Gap of an XYZ ferromagnet at its factorizing field on the square lattice with diagonals

Spins ½ sit on the square lattice with diagonals (each site has 4 axial bonds and 4 diagonal bonds). H sums a term h over the bonds: P + 2Q on axial bonds and P + Q on diagonal bonds, where P projects on |↑↑⟩ − 3|↓↓⟩ and Q on the singlet. Bound the least nonzero level Δ in the limit of large tori.

All bounds are rounded outwards (lower ones down, upper ones up). The percentage width comes from the printed bounds.

In Pauli matrices, h = 3/4 − (13/20)XX′ − (7/20)YY′ − (1/4)ZZ′ − (1/5)(Z + Z′) on axial bonds and h = 1/2 − (2/5)XX′ − (1/10)YY′ − (1/5)(Z + Z′) on diagonal bonds. The two uniform products of |↑⟩ ± (√3/3)|↓⟩ have zero energy, and overlap by 1/2 per site.

Upper bounds. Call one ground state's spin 0 and the orthogonal spin 1. Then h on axial bonds gives 01 the energy 13/10 and 11 the energy 2/5, with amplitude −7/10 for 01 ↔ 10 and −√3/5 for 01 ↔ 11; h on diagonal bonds gives 01 the energy 4/5 and 11 the energy 2/5, with amplitude −1/5 for 01 ↔ 10 and −√3/5 for 01 ↔ 11. Waves of a few flips become orthogonal to both ground states on large tori. One flip spread evenly over all sites costs 4 × 3/5 + 4 × 3/5 = 24/5. The normalized uniform waves of one flip, two on axial bonds and two on diagonal bonds have the matrix [[24/5,−2√6/5,−2√6/5], [−2√6/5,69/5,−14/5], [−2√6/5,−14/5,78/5]], whose lowest level gives Δ ≤ 4.54. Bloch waves of all configurations within 1, 2 moves of one flip (5, 33 per cell, 0.05 s) give 4.54, 4.49, and 94.7% of the best one's weight is on single flips. Allowing up to 4 moves gains nothing in the first 3 digits.

Lower bounds come from H² ≥ γH. In H², products of disjoint bonds are ≥ 0, and adjacent ones obey {h,h′} ≥ −c(h + h′), with c set by the worse parity sector of three spins:
axial then axial, on ↓↑↑, ↑↓↑, ↑↑↓, ↓↓↓: h + h′ = [[11,−10,0,−3], [−10,20,−10,0], [0,−10,11,−3], [−3,0,−3,18]]/10, {h,h′} = [[20,−110,109,−57], [−110,200,−110,60], [109,−110,20,−57], [−57,60,−57,162]]/100, c = 89/110
axial then diagonal, on ↓↑↑, ↑↓↑, ↑↑↓, ↓↓↓: h + h′ = [[11,−10,0,−3], [−10,15,−5,0], [0,−5,6,−3], [−3,0,−3,18]]/10, {h,h′} = [[20,−60,59,−57], [−60,100,−55,45], [59,−55,10,−42], [−57,45,−42,162]]/100, c = 0.5531 ≤ 0.554
diagonal then diagonal, on ↑↑↑, ↓↓↑, ↓↑↓, ↑↓↓: h + h′ = [[2,−3,0,−3], [−3,14,−5,0], [0,−5,10,−5], [−3,0,−5,14]]/10, {h,h′} = [[1,−9,15,−9], [−9,45,−35,17], [15,−35,25,−35], [−9,17,−35,45]]/50, c = 2/5
Also h ≤ h² ≤ 2h on axial bonds and h² = h on diagonal bonds. So the weakest bonds, the axial ones, are left with γ = 1 − 6 × 89/110 − 8 × 0.554 ≈ −8.3, which proves nothing.

Knabe's argument squares the star of bonds at each site, which counts each adjacent pair once and each h² twice. The star of 8 has gap ≥ 0.68. Then the weakest bonds, the axial ones, are left with γ = 0.68 + 0.68 − 2 ≈ −0.64, which proves nothing.
The triangles of bonds have gap 6/5. Square each instead, correct the count of h², and pay c for the adjacent pairs left over. Then the weakest bonds, the axial ones, are left with γ = 4 × 6/5 − 6 − 2 × 89/110 − 4 × 0.554 ≈ −5.0, which proves nothing.

A semidefinite program instead splits H² − γH, sharing out its nearby products and each P and Q among clusters so that every cluster's operator is ≥ 0:
clusters added | shapes so far | unknown weights | Δ ≥ | seconds
three connected sites | 5 | 14 | fails (≈ −1.5) | 0.02
a site with its neighbours and all their mutual bonds | 6 | 53 | 3.26 | 6
loops of 3 and 4 sites | 7 | 57 | 3.26 | 7
all connected sets of 4 | 28 | 240 | 3.26 | 8
all connected sets of 5 | 122 | 1767 | 3.57 | 22
two loops with a common bond, up to 7 sites | 123 | 1781 | 3.59 | 20
Without the products of disjoint bonds, the last row would give 0.974.

So 3.59 ≤ Δ ≤ 4.49, a width of 20% of the upper bound.